A particle in a polyomino of 21 squares

· · A · · · ·
· · B C D E ·
· · F G · H I
J K L M N O ·
P Q R S T · ·
· · · · U · ·

A to U are unit squares. Bound the lowest eigenvalue λ of the continuum −∇² in the lettered region, with ψ = 0 on its walls. Which shared edges matter most to the lower bound?

Bounds are rounded outwards (lower ones down, upper ones up). Gaps and losses come from the printed bounds.

Enlarging the region lowers λ, so the enclosing 7×6 box gives λ ≥ π²(1/49 + 1/36) ≥ 0.4755. Rounding it into a disc of the same area 21 also lowers it (Faber–Krahn), so λ ≥ 2.4048²π/21 ≥ 0.8651. Along a wall-to-wall chord of length ℓ, the kinetic energy is at least π²/ℓ² per unit probability. Summed over the axis-parallel chords through a point, 1/ℓ² is 1/36 + 1/25 = 61/900 in L; 1/25 + 1/25 = 2/25 in R; 1/36 + 1/16 = 13/144 in M; 1/25 + 1/16 = 41/400 in B and S; 1/16 + 1/16 = 1/8 in C; 1/36 + 1/9 = 5/36 in N and O; and no less in A, D, E, F, G, H, I, J, K, P, Q, T and U. So λ ≥ 61π²/900 ≥ 0.6689.

The inscribed 5×2 rectangle JKLMNPQRST gives λ ≤ 29π²/100 ≤ 2.863. A better trial state mixes the normalized ground states of two rectangles, each extended by zero: u₁ on JKLMNPQRST (5×2, level 2.863) and u₂ on BCFGLMRS (2×4, level 3.085). Where they overlap, (∫uᵢuⱼ, ∫∇uᵢ·∇uⱼ) is (0.442, 0.448) for u₁u₂. These are rounded to the safe side, and ψ = 5u₁ + 4u₂ has ∫ψ² ≥ 58.68 and ∫|∇ψ|² ≤ 138.855, so λ ≤ 2.367.

Hersch's method gives each shared edge its own number p, and adds p∫ψ² over that edge to the energy on one side and −p∫ψ² on the other, which changes nothing in total. Each square then separates into intervals with these Robin coefficients at their ends (∞ at walls), and λ is at least the lowest square's level. The table gives each interval's two coefficients and its ground state, with rounded constants and coordinates measured within the square, and adds up the exact levels, each rounded down.

square | x ends: ground state | y ends: ground state | level ≥
A | (∞, ∞): sin(πx) | (−2.84, ∞): sinh(2.82(1−y)) | 9.869 − 7.952 = 1.917
B | (∞, 0.1): sin(1.63x) | (−1.04, 2.84): sinh(0.856(1−y) + 0.31) | 2.663 − 0.734 = 1.929
C | (−0.1, 2.8): sin(1.10(1−x) + 0.38) | (−0.76, ∞): sin(0.828(1−y)) | 1.220 + 0.686 = 1.906
D | (−2.8, 0.34): cosh(2.82(1−x) + 0.12) | (∞, ∞): sin(πy) | −7.929 + 9.869 = 1.940
E | (−0.34, ∞): sin(1.32(1−x)) | (−0.94, ∞): sin(0.422(1−y)) | 1.738 + 0.177 = 1.915
F | (∞, −0.01): sin(1.56x) | (−0.79, 1.04): sinh(0.727(1−y) + 0.87) | 2.447 − 0.529 = 1.918
G | (0.01, ∞): sin(1.58(1−x)) | (−0.76, 0.76): exp(−0.76y) | 2.487 − 0.578 = 1.909
H | (∞, 2.84): sin(2.43x) | (−1.97, 0.94): cosh(2.00(1−y) + 0.51) | 5.920 − 3.986 = 1.934
I | (−2.84, ∞): sinh(2.82(1−x)) | (∞, ∞): sin(πy) | −7.952 + 9.869 = 1.917
J | (∞, −1.13): sinh(0.633x) | (−0.07, ∞): sin(1.52(1−y)) | −0.401 + 2.325 = 1.924
K | (1.13, −1.08): sinh(1.07x + 1.8) | (0.32, ∞): sin(1.75(1−y)) | −1.153 + 3.067 = 1.914
L | (1.08, 0.02): cos(0.899x − 0.88) | (0.45, 0.79): cos(1.05y − 0.40) | 0.808 + 1.102 = 1.910
M | (−0.02, 1.28): cos(0.924x + 0.022) | (0.42, 0.76): cos(1.03y − 0.39) | 0.853 + 1.052 = 1.905
N | (−1.28, 1.91): sinh(1.23(1−x) + 0.77) | (0.55, ∞): sin(1.86(1−y)) | −1.524 + 3.454 = 1.930
O | (−1.91, ∞): sinh(1.81(1−x)) | (∞, 1.97): sin(2.28y) | −3.278 + 5.211 = 1.933
P | (∞, −1.22): sinh(0.831x) | (∞, 0.07): sin(1.61y) | −0.690 + 2.605 = 1.915
Q | (1.22, −0.48): sin(0.352x + 0.28) | (∞, −0.32): sin(1.34y) | 0.123 + 1.783 = 1.906
R | (0.48, 0.02): cos(0.659x − 0.63) | (∞, −0.45): sin(1.22y) | 0.434 + 1.479 = 1.913
S | (−0.02, 0.44): cos(0.600x + 0.033) | (∞, −0.42): sin(1.25y) | 0.359 + 1.551 = 1.910
T | (−0.44, ∞): sin(1.23(1−x)) | (2.84, −0.55): sin(0.639y + 0.22) | 1.503 + 0.407 = 1.910
U | (∞, ∞): sin(πx) | (∞, −2.84): sinh(2.82y) | 9.869 − 7.952 = 1.917

Hence λ ≥ 1.905, set by M. Subdividing tightens this. Each row below uses the optimal p on its grid for the lower bound, and Rayleigh–Ritz with piecewise biquadratic functions for the upper one. Graded parts grow as 1:3:5:… from both ends.

parts per side | numbers p | functions | lower | upper | gap/upper | time
1 | 27 | 54 | 1.911 | 2.102 | 9.1% | 9 ms
2 equal | 138 | 276 | 1.982 | 2.079 | 4.7% | 20 ms
4 equal | 612 | 1224 | 2.026 | 2.072 | 2.2% | 0.2 s
8 equal | 2568 | 5136 | 2.048 | 2.069 | 1.0% | 0.3 s
8 graded | 2568 | 5136 | 2.056 | 2.067 | 0.53% | 0.3 s
16 graded | 10512 | 21024 | 2.0633 | 2.0663 | 0.15% | 1.1 s

The certificate's 1.905 closes 87% of the gap between Faber–Krahn's 0.8651 and the upper bound 2.0663.

The undivided squares give 1.911 with optimal p. Here one edge at a time is held at p = 0, a plain Neumann cut, and the others are re-optimized.

edge | size of its best p | λ ≥ | loss
M–N | 1.29 | 1.703 | 0.208
K–L | 1.08 | 1.725 | 0.186
F–L | 0.79 | 1.762 | 0.149
G–M | 0.76 | 1.778 | 0.133
L–R | 0.45 | 1.845 | 0.066
M–S | 0.42 | 1.856 | 0.055
T–U | 2.84 | 1.870 | 0.041
B–F | 1.05 | 1.876 | 0.035
C–G | 0.76 | 1.885 | 0.026
P–Q | 1.22 | 1.886 | 0.025
C–D | 2.81 | 1.887 | 0.024
N–O | 1.92 | 1.888 | 0.023
N–T | 0.55 | 1.889 | 0.022
J–K | 1.14 | 1.892 | 0.019

No other edge costs more than the last row. The largest p, 2.84 at A–B (tied with two others), isn't the most needed: its two squares hold 1.0% of the best trial state, and those of M–N hold 26%.